From DQG towards DQG+T1+T2, one inequality at a time: HSB⁻, (7e, 6o)

The model geometry is Cs, with these bond lengths in Å: B–S 1.79; S–H 1.46. Angle: H–S–B 113°. H is the Coulomb Hamiltonian of 7 electrons in the 6 natural orbitals of a ²A′ CASSCF/cc-pVDZ solution, with 8 inner orbitals (7 a′, 1 a″) kept full. This finite model is defined by its integrals in double precision, and its lower bounds say nothing about the continuum.

Orbitals (Cs labels; main atomic weights):
1 (a″): S 3pπ
2 (a′): σ(B–S); S 3p 64%, B 2p 18%
3 (a′): on B; B 2s 68%, B 2p 28%
4 (a′): on B; B 2p 80%, H 1s 10%
5 (a″): B 2pπ
6 (a′): σ*(B–S); B 2p 47%, S 3p 20%

The determinant Φ with occupations |222100⟩ and unpaired spins up lies at −422.6892 hartree. E is H's lowest doublet eigenvalue, in millihartree (mEh) from there, and −E will be called the correlation energy. Starting from the DQG lower bound, how much does each short violated inequality of type T1 or T2 buy?

Energy bounds are rounded outwards (lower ones down, upper ones up). The gaps and percentages that follow come from the printed numbers.

⟨H⟩ is linear in the one- and two-electron density matrices (the moments), so its minimum under conditions that every state obeys is a lower bound, here certified in interval arithmetic. The minimizing moments are called the optimum. With annihilators a, occupations n = a†a and their total N, ⟨B†B⟩ ≥ 0 for any linear combination B of monomials aa (D), a†a† (Q) or a†a (G). For aaa (T1) or a†aa (T2), the three-electron terms cancel in ⟨B†B + BB†⟩ ≥ 0. With S_z = S = 1/2, the sum rules are ⟨X(N↑ − 4)⟩ = ⟨X(N↓ − 3)⟩ = ⟨XS₊⟩ = 0 for X = 1 or a†a.

Full CI (108 ²A′ functions) gives a state Ψ with the leading weights |222100⟩ 0.955, |220120⟩ 0.030, |202102⟩ 0.0039, |112111⟩ 0.0036, |121111⟩ 0.0014, |221101⟩ 0.0011 and occupations 1.992, 1.986, 1.934, 1.000, 0.069, 0.019. Ψ proves E ≤ −32.2045 and is numerically exact, so a lower bound's gap to that is its own slack. DQG gives E ≥ −35.15, a gap of 9.1% of the correlation energy, and DQG+T1+T2 gives E ≥ −32.2334 (0.090%, in 3.5 s). Each step below finds a few monomials that expose a violation in the last optimum, imposes the condition on all their combinations (a small block of its matrix), and minimizes again. Progress is given as a share of the way from DQG to DQG+T1+T2. Moments are uncertified, and those of the DQG optimum include the occupations 1.988, 1.983, 1.928, 1.004, 0.074, 0.023.

Step 1. The optimum violates T2 on orbitals 3, 4 [on B] and 5 [B 2pπ]. Take B₁ = a†₃↑a₅↓a₄↓ and B₂ = a†₅↑a₄↓a₃↓ (braces are anticommutators).
rounded mean of | Ψ | DQG
{B₁†, B₁} = (1−n₃↑)n₄↓n₅↓ + n₃↑(1−n₄↓)(1−n₅↓) = n₃↑ − n₃↑n₄↓ − n₃↑n₅↓ + n₄↓n₅↓ | 0.9622 | 0.9637
{B₂†, B₂} = n₃↓n₄↓(1−n₅↑) + (1−n₃↓)(1−n₄↓)n₅↑ | 0.0314 | 0.0277
{B₁†, B₂} = [n₄↓ + (1−n₄↓)]a†₅↑a†₅↓a₃↓a₃↑ = a†₅↑a†₅↓a₃↓a₃↑ | −0.1701 | −0.1706
In the last column the cross term's size exceeds the Cauchy–Schwarz limit √(0.9637×0.0277) = 0.1634. For B = B₁ + 5B₂, ⟨B†B + BB†⟩ = 0.9637 + 25×0.0277 − 10×0.1706 = −0.0498, against 0.0462 in Ψ. Then E ≥ −35.12, up by 0.03, and 1.0% of the way.

Step 2. The optimum violates T1 on orbitals 2 [σ(B–S)], 5 [B 2pπ] and 6 [σ*(B–S)]. Take B₁ = a₅↓a₅↑a₂↓ and B₂ = a₆↓a₆↑a₂↓.
rounded mean of | Ψ | after step 1
{B₁†, B₁} = n₂↓n₅↑n₅↓ + (1−n₂↓)(1−n₅↑)(1−n₅↓) = 1 − n₂↓ − n₅↑ − n₅↓ + n₂↓n₅↑ + n₂↓n₅↓ + n₅↑n₅↓ | 0.0362 | 0.0358
{B₂†, B₂} = n₂↓n₆↑n₆↓ + (1−n₂↓)(1−n₆↑)(1−n₆↓) | 0.0018 | 0.0007
{B₁†, B₂} = [n₂↓ + (1−n₂↓)]a†₅↑a†₅↓a₆↓a₆↑ = a†₅↑a†₅↓a₆↓a₆↑ | 0.0060 | 0.0085
In the last column the cross term's size exceeds the Cauchy–Schwarz limit √(0.0358×0.0007) = 0.0050. For B = B₁ − 3B₂, ⟨B†B + BB†⟩ = 0.0358 + 9×0.0007 − 6×0.0085 = −0.0089, against 0.0164 in Ψ. Then E ≥ −35.01, up by 0.11, and 4.8% of the way.

Step 3. The optimum violates T2 on orbitals 1 [S 3pπ], 3 [on B] and 5 [B 2pπ]. Take B₁ = a†₅↑a₃↑a₁↓ and B₂ = a†₃↓a₅↓a₁↓.
rounded mean of | Ψ | after step 2
{B₁†, B₁} = n₁↓n₃↑(1−n₅↑) + (1−n₁↓)(1−n₃↑)n₅↑ = n₅↑ + n₁↓n₃↑ − n₁↓n₅↑ − n₃↑n₅↑ | 0.9609 | 0.9606
{B₂†, B₂} = n₁↓(1−n₃↓)n₅↓ + (1−n₁↓)n₃↓(1−n₅↓) | 0.0310 | 0.0287
{B₁†, B₂} = [n₁↓ + (1−n₁↓)]a†₃↑a†₃↓a₅↓a₅↑ = a†₃↑a†₃↓a₅↓a₅↑ | −0.1701 | −0.1698
In the last column the cross term's size exceeds the Cauchy–Schwarz limit √(0.9606×0.0287) = 0.1660. For B = B₁ + 5B₂, ⟨B†B + BB†⟩ = 0.9606 + 25×0.0287 − 10×0.1698 = −0.0199, against 0.0349 in Ψ. Then E ≥ −34.99, up by 0.02, and 5.5% of the way.

Step 4. The optimum violates T2 on orbitals 3 [on B], 5 [B 2pπ] and 6 [σ*(B–S)]. Take B₁ = a†₅↑a₆↑a₃↑ and B₂ = a†₆↓a₅↓a₃↑.
rounded mean of | Ψ | after step 3
{B₁†, B₁} = n₃↑(1−n₅↑)n₆↑ + (1−n₃↑)n₅↑(1−n₆↑) = n₅↑ − n₃↑n₅↑ + n₃↑n₆↑ − n₅↑n₆↑ | 0.0373 | 0.0348
{B₂†, B₂} = n₃↑n₅↓(1−n₆↓) + (1−n₃↑)(1−n₅↓)n₆↓ | 0.0037 | 0.0007
{B₁†, B₂} = [n₃↑ + (1−n₃↑)]a†₆↑a†₆↓a₅↓a₅↑ = a†₆↑a†₆↓a₅↓a₅↑ | 0.0060 | 0.0080
In the last column the cross term's size exceeds the Cauchy–Schwarz limit √(0.0348×0.0007) = 0.0049. For B = B₁ − 3B₂, ⟨B†B + BB†⟩ = 0.0348 + 9×0.0007 − 6×0.0080 = −0.0069, against 0.0346 in Ψ. Then E ≥ −34.98, up by 0.01, and 5.8% of the way.

Step 5. The optimum violates T2 on orbitals 2 [σ(B–S)], 3 [on B] and 6 [σ*(B–S)]. Take B₁ = a†₆↑a₆↓a₃↓ and B₂ = a†₆↑a₆↓a₂↓.
rounded mean of | Ψ | after step 4
{B₁†, B₁} = n₃↓(1−n₆↑)n₆↓ + (1−n₃↓)n₆↑(1−n₆↓) = n₆↑ − n₃↓n₆↑ + n₃↓n₆↓ − n₆↑n₆↓ | 0.0028 | 0.0020
{B₂†, B₂} = n₂↓(1−n₆↑)n₆↓ + (1−n₂↓)n₆↑(1−n₆↓) | 0.0015 | 0.0013
{B₁†, B₂} = [(1−n₆↑)n₆↓ − n₆↑(1−n₆↓)]a†₃↓a₂↓ = −(n₆↑ − n₆↓)a†₃↓a₂↓ | 0.0016 | 0.0026
In the last column the cross term's size exceeds the Cauchy–Schwarz limit √(0.0020×0.0013) = 0.0016. For B = B₁ − B₂, ⟨B†B + BB†⟩ = 0.0020 + 0.0013 − 2×0.0026 = −0.0019, against 0.0011 in Ψ. Then E ≥ −34.95, up by 0.03, and 6.9% of the way.

Step 6. The optimum violates T1 on orbitals 3, 4 [on B], 5 [B 2pπ] and 6 [σ*(B–S)]. Take B₁ = a₆↓a₆↑a₄↓, B₂ = a₅↓a₅↑a₄↓ and B₃ = a₄↓a₃↓a₃↑.
rounded mean of | Ψ | after step 5
{B₁†, B₁} = n₄↓n₆↑n₆↓ + (1−n₄↓)(1−n₆↑)(1−n₆↓) = 1 − n₄↓ − n₆↑ − n₆↓ + n₄↓n₆↑ + n₄↓n₆↓ + n₆↑n₆↓ | 0.9863 | 0.9872
{B₂†, B₂} = n₄↓n₅↑n₅↓ + (1−n₄↓)(1−n₅↑)(1−n₅↓) | 0.9612 | 0.9589
{B₃†, B₃} = n₃↑n₃↓n₄↓ + (1−n₃↑)(1−n₃↓)(1−n₄↓) | 0.0320 | 0.0301
{B₁†, B₂} = [n₄↓ + (1−n₄↓)]a†₆↑a†₆↓a₅↓a₅↑ = a†₆↑a†₆↓a₅↓a₅↑ | 0.0060 | 0.0078
{B₁†, B₃} = [n₄↓ + (1−n₄↓)]a†₆↑a†₆↓a₃↓a₃↑ = a†₆↑a†₆↓a₃↓a₃↑ | −0.0311 | −0.0404
{B₂†, B₃} = [n₄↓ + (1−n₄↓)]a†₅↑a†₅↓a₃↓a₃↑ = a†₅↑a†₅↓a₃↓a₃↑ | −0.1701 | −0.1695
For B = B₁ + 3B₂ + 17B₃, the last column gives ⟨B†B + BB†⟩ = 0.9872 + 9×0.9589 + 289×0.0301 + 6×0.0078 − 34×0.0404 − 102×0.1695 = −0.2996, against 0.5135 in Ψ. Then E ≥ −34.92, up by 0.03, and 7.9% of the way.

Step 7. The optimum violates T2 on orbitals 2 [σ(B–S)], 3, 4 [on B] and 6 [σ*(B–S)]. Take B₁ = a†₄↓a₃↓a₂↑ and B₂ = a†₄↑a₆↑a₂↑.
rounded mean of | Ψ | after step 6
{B₁†, B₁} = n₂↑n₃↓(1−n₄↓) + (1−n₂↑)(1−n₃↓)n₄↓ = n₄↓ + n₂↑n₃↓ − n₂↑n₄↓ − n₃↓n₄↓ | 0.9596 | 0.9601
{B₂†, B₂} = n₂↑(1−n₄↑)n₆↑ + (1−n₂↑)n₄↑(1−n₆↑) | 0.0016 | 0.0011
{B₁†, B₂} = [n₂↑ + (1−n₂↑)]a†₃↓a†₄↑a₆↑a₄↓ = a†₃↓a†₄↑a₆↑a₄↓ | −0.0266 | −0.0417
In the last column the cross term's size exceeds the Cauchy–Schwarz limit √(0.9601×0.0011) = 0.0325. For B = B₁ + 17B₂, ⟨B†B + BB†⟩ = 0.9601 + 289×0.0011 − 34×0.0417 = −0.1398, against 0.5176 in Ψ. Then E ≥ −34.91, up by 0.01, and 8.2% of the way.

Step 8. The optimum violates T1 on orbitals 3 [on B], 5 [B 2pπ] and 6 [σ*(B–S)]. Take B₁ = a₆↓a₆↑a₃↑ and B₂ = a₅↓a₅↑a₃↑.
rounded mean of | Ψ | after step 7
{B₁†, B₁} = n₃↑n₆↑n₆↓ + (1−n₃↑)(1−n₆↑)(1−n₆↓) = 1 − n₃↑ − n₆↑ − n₆↓ + n₃↑n₆↑ + n₃↑n₆↓ + n₆↑n₆↓ | 0.0347 | 0.0348
{B₂†, B₂} = n₃↑n₅↑n₅↓ + (1−n₃↑)(1−n₅↑)(1−n₅↓) | 0.0028 | 0.0009
{B₁†, B₂} = [n₃↑ + (1−n₃↑)]a†₆↑a†₆↓a₅↓a₅↑ = a†₆↑a†₆↓a₅↓a₅↑ | 0.0060 | 0.0078
In the last column the cross term's size exceeds the Cauchy–Schwarz limit √(0.0348×0.0009) = 0.0056. For B = B₁ − 4B₂, ⟨B†B + BB†⟩ = 0.0348 + 16×0.0009 − 8×0.0078 = −0.0132, against 0.0315 in Ψ. Then E ≥ −34.89, up by 0.02, and 8.9% of the way.

Some later steps, taken in the same way:
step | type | the block's lowest eigenvalue | E ≥ | of the way | gap over −E
10 | T1 | −0.0012 | −34.86 | 9.9% | 8.2%
15 | T1 | −0.00087 | −34.81 | 12% | 8.1%
20 | T2 | −0.00038 | −34.74 | 14% | 7.9%
30 | T1 | −0.0012 | −34.45 | 24% | 7.0%
40 | T1 | −0.00065 | −34.36 | 27% | 6.7%

At step 10, withdrawing the block of step 1, 2, 3, 4, 5, 6, 7 or 8 would cost under 0.01, 0.08, 0.01, under 0.01, 0.04, 0.05, 0.02 or 0.02 mEh. After step 40, the whole matrices still have an eigenvalue of −0.0028 in T1 and −0.0046 in T2.